Weighted clusters for the spin-1/2 XXZ model on the anisotropic kagome lattice, J = (0.4, 1), Δ = −0.5

Spins 1/2 sit on the infinite anisotropic kagome lattice. Its 2D cell has three sites (A, B1, B2), and B1(0,1) is B1 shifted by (0,1) cells. Each cell's six bonds form two symmetry classes:
class 1, J₁ = 0.4: A–B1, A–B1(0,1), A–B2, A–B2(−1,1) (making a connected net)
class 2, J₂ = 1: B1–B2, B1–B2(−1,0) (making chains)
H = Σ J (SˣᵢSˣⱼ + SʸᵢSʸⱼ + Δ SᶻᵢSᶻⱼ) counts each bond once, with Δ = −0.5 and ħ = 1. Bound the ground-state energy per site, e.

Bounds are rounded outwards (lower ones down, upper ones up), and a tiny safety margin can shift even round values. Gaps and percentages come from the printed numbers.

Let t₁, t₂ be the means of ⟨SˣSˣ + SʸSʸ⟩ over each class and z₁, z₂ those of ⟨SᶻSᶻ⟩ over each class. Then e = (8/15)t₁ + (2/3)t₂ − (4/15)z₁ − (1/3)z₂. One bond splits by its total Sᶻ, with levels −0.15, 0.25, −0.05 in class 1; −0.375, 0.625, −0.125 in class 2. Term by term, e ≥ −(4/3) × 0.15 − (2/3) × 0.375 = −0.4500.

Any state bounds e from above. These repeat a unit along the given cell vectors, perhaps with commuting or disjoint gates on top, so that interval arithmetic can evaluate them on the infinite lattice.
optimized unit | repeated by | e ≤
three unentangled spins | (1,0) (0,1) | −0.18 + 10⁻⁶
three spins with 6 commuting gates exp(−iθSᶻSᶻ), one a bond, in local axes | (1,0) (0,1) | −0.1898
one 12-site cluster | (2,−2) (1,1) | −0.1917
one 12-site cluster joined by three 4-site gates | (2,−2) (1,1) | −0.1956

For Anderson's cluster bound, spread one cell's total couplings, 1.6 for t₁, 2 for t₂, −0.8 for z₁ and −1 for z₂, over the matching terms in a cluster, to make an operator W. Averaged over its symmetry copies, ⟨W⟩ = 3e in the ground state, so e ≥ λ/3 for its lowest eigenvalue λ. The weights can be tuned, and other terms added with weights that cancel over equivalent places, since neither changes that average. These are six of 50 clusters tried with tuned weights, each the best trade-off of bound and simplicity in its size range, except V, picked as a weaker contrast:
I, a triangle with two of its six neighbours: A, B1, B2, B1(1,0), B2(−1,0)
II, B1 with its four neighbours and two further sites: B1, A, A(0,−1), B2, B2(−1,0), B1(1,0), B1(−1,0)
III, a triangle with four of its six neighbours and two further sites: A, B1, B2, A(0,−1), A(1,−1), B1(1,0), B2(−1,0), B1(−1,0), B2(1,0)
IV, a triangle with four of its six neighbours and four further sites: A, B1, B2, A(0,−1), A(1,−1), B1(1,0), B2(−1,0), A(1,0), A(−1,0), B1(−1,0), B2(1,0)
V, a hexagon with its six neighbours: A, B2, B1(1,0), A(1,0), B2(0,1), B1(0,1), A(0,1), A(1,−1), B1, B2(1,0), B1(1,1), B2(−1,1)
VI, a triangle with its six neighbours and four further sites: A, B1, B2, A(0,−1), A(1,−1), B1(1,0), B2(−1,0), B1(0,1), B2(−1,1), A(1,0), A(−1,0), B1(−1,0), B2(1,0)

The table has certified lower bounds on e, with the number of free weights in brackets. The gap is from a row's best bound to the best trial state's energy, relative to that energy's magnitude, 0.1956.
cluster | sites | bonds by class | equal weights | tuned weights | added pair terms | added four-site terms | gap | seconds
I | 5 | 2+3 | −0.2491 | −0.2119 (2) | none free | none free | 8.3% | 0.1
II | 7 | 4+4 | −0.2246 | −0.2068 (4) | −0.2062 (8) | −0.2061 (30) | 5.4% | 0.3
III | 9 | 6+5 | −0.2157 | −0.2031 (8) | −0.2026 (18) | not run | 3.6% | 0.4
IV | 11 | 10+5 | −0.2052 | −0.2020 (12) | −0.2019 (32) | not run | 3.2% | 3
V | 12 | 12+6 | −0.2112 | −0.2077 (6) | −0.2077 (10) | not run | 6.2% | 1
VI | 13 | 12+6 | −0.2127 | −0.2020 (16) | −0.2019 (42) | not run | 3.2% | 9
On IV, tuned weights close 33% of the gap from −0.2052 and added pair terms 1.0%. The 11 sites of IV beat the 12 of V by 0.0058.

Number the sites of IV from 1 to 11. Each row's terms share its weight evenly.
for | terms | equal weight | mean in a ground state of that W | tuned weight
t₁ | 1–2, 1–3 | 0.32 | −0.031 | 0.437
t₁ | 2–4, 3–5 | 0.32 | −0.046 | 0.408
t₁ | 4–7, 5–6 | 0.32 | −0.027 | 0.385
t₁ | 6–8, 7–9 | 0.32 | 0.004 | 0.201
t₁ | 8–11, 9–10 | 0.32 | −0.020 | 0.169
t₂ | 2–3 | 0.4 | −0.312 | 0.568
t₂ | 2–7, 3–6 | 0.8 | −0.272 | 0.986
t₂ | 6–11, 7–10 | 0.8 | −0.383 | 0.446
z₁ | 1–2, 1–3 | −0.16 | 0.013 | −0.259
z₁ | 2–4, 3–5 | −0.16 | 0.026 | −0.213
z₁ | 4–7, 5–6 | −0.16 | 0.031 | −0.178
z₁ | 6–8, 7–9 | −0.16 | 0.033 | −0.106
z₁ | 8–11, 9–10 | −0.16 | 0.036 | −0.044
z₂ | 2–3 | −0.2 | −0.088 | −0.247
z₂ | 2–7, 3–6 | −0.4 | −0.055 | −0.511
z₂ | 6–11, 7–10 | −0.4 | −0.137 | −0.242
Equal weights let t₂ be −0.383 on 6–11 but −0.272 on the equivalent 2–7. Tuning gives these two terms the weights 0.22 and 0.49, and both means become −0.293 in a mixture of the tuned W's lowest states. For total Sᶻ = 1/2, 3/2, 5/2, 7/2, 9/2, W's lowest levels are −0.6040, −0.6052, −0.6059, −0.6059, −0.5668, and no other sector goes below the least of them. With these rounded weights, interval Cholesky factorization proves W ≥ −0.6060, so e ≥ −0.2020.

The best lower bound is the table's entry for IV with added pair terms, whose certificate isn't printed. So −0.2019 ≤ e ≤ −0.1956, which is 0.0156 to 0.0219 below the unentangled state's −0.18. Diagonalizing 12 sites with periods (2,0) (1,−2) gives an uncertified −0.2073, which the lower bound rules out for the infinite lattice.
uncertified mean | optimum of cluster IV | best trial state | difference × coefficient in e
t₁ | −0.0180 | −0.0183 | −0.0002
t₂ | −0.2946 | −0.2807 | 0.0093
z₁ | 0.0577 | 0.0554 | 0.0006
z₂ | −0.0586 | −0.0481 | −0.0035
The last column adds up to 0.0062, which differs from cluster IV's gap of 0.0063 owing to rounding.

Retuning cluster IV, without added terms, at other values of Δ gives these bounds, beside its uncertified means:
Δ | e ≥ | t₁ | t₂ | z₁ | z₂
−1.1 | −0.3301 | 0.00 | 0.00 | 0.25 | 0.25
−0.9 | −0.2701 | 0.00 | 0.00 | 0.25 | 0.25
−0.7 | −0.2123 | 0.00 | −0.17 | 0.17 | 0.08
−0.3 | −0.2115 | −0.04 | −0.32 | 0.003 | −0.10
−0.1 | −0.2252 | −0.04 | −0.32 | −0.01 | −0.11
0.3 | −0.2583 | −0.05 | −0.31 | −0.02 | −0.12
Used as a trial state at another Δ, the original ground state has energy e + ((8/15)z₁ + (2/3)z₂)(Δ + 0.5), which can't be below that row's bound. Since e ≤ −0.1956, Δ = −0.1 gives (8/15)z₁ + (2/3)z₂ ≥ (−0.2252 + 0.1956)/0.4 ≥ −0.074 and Δ = −0.7 gives (8/15)z₁ + (2/3)z₂ ≤ (−0.2123 + 0.1956)/(−0.2) ≤ 0.084.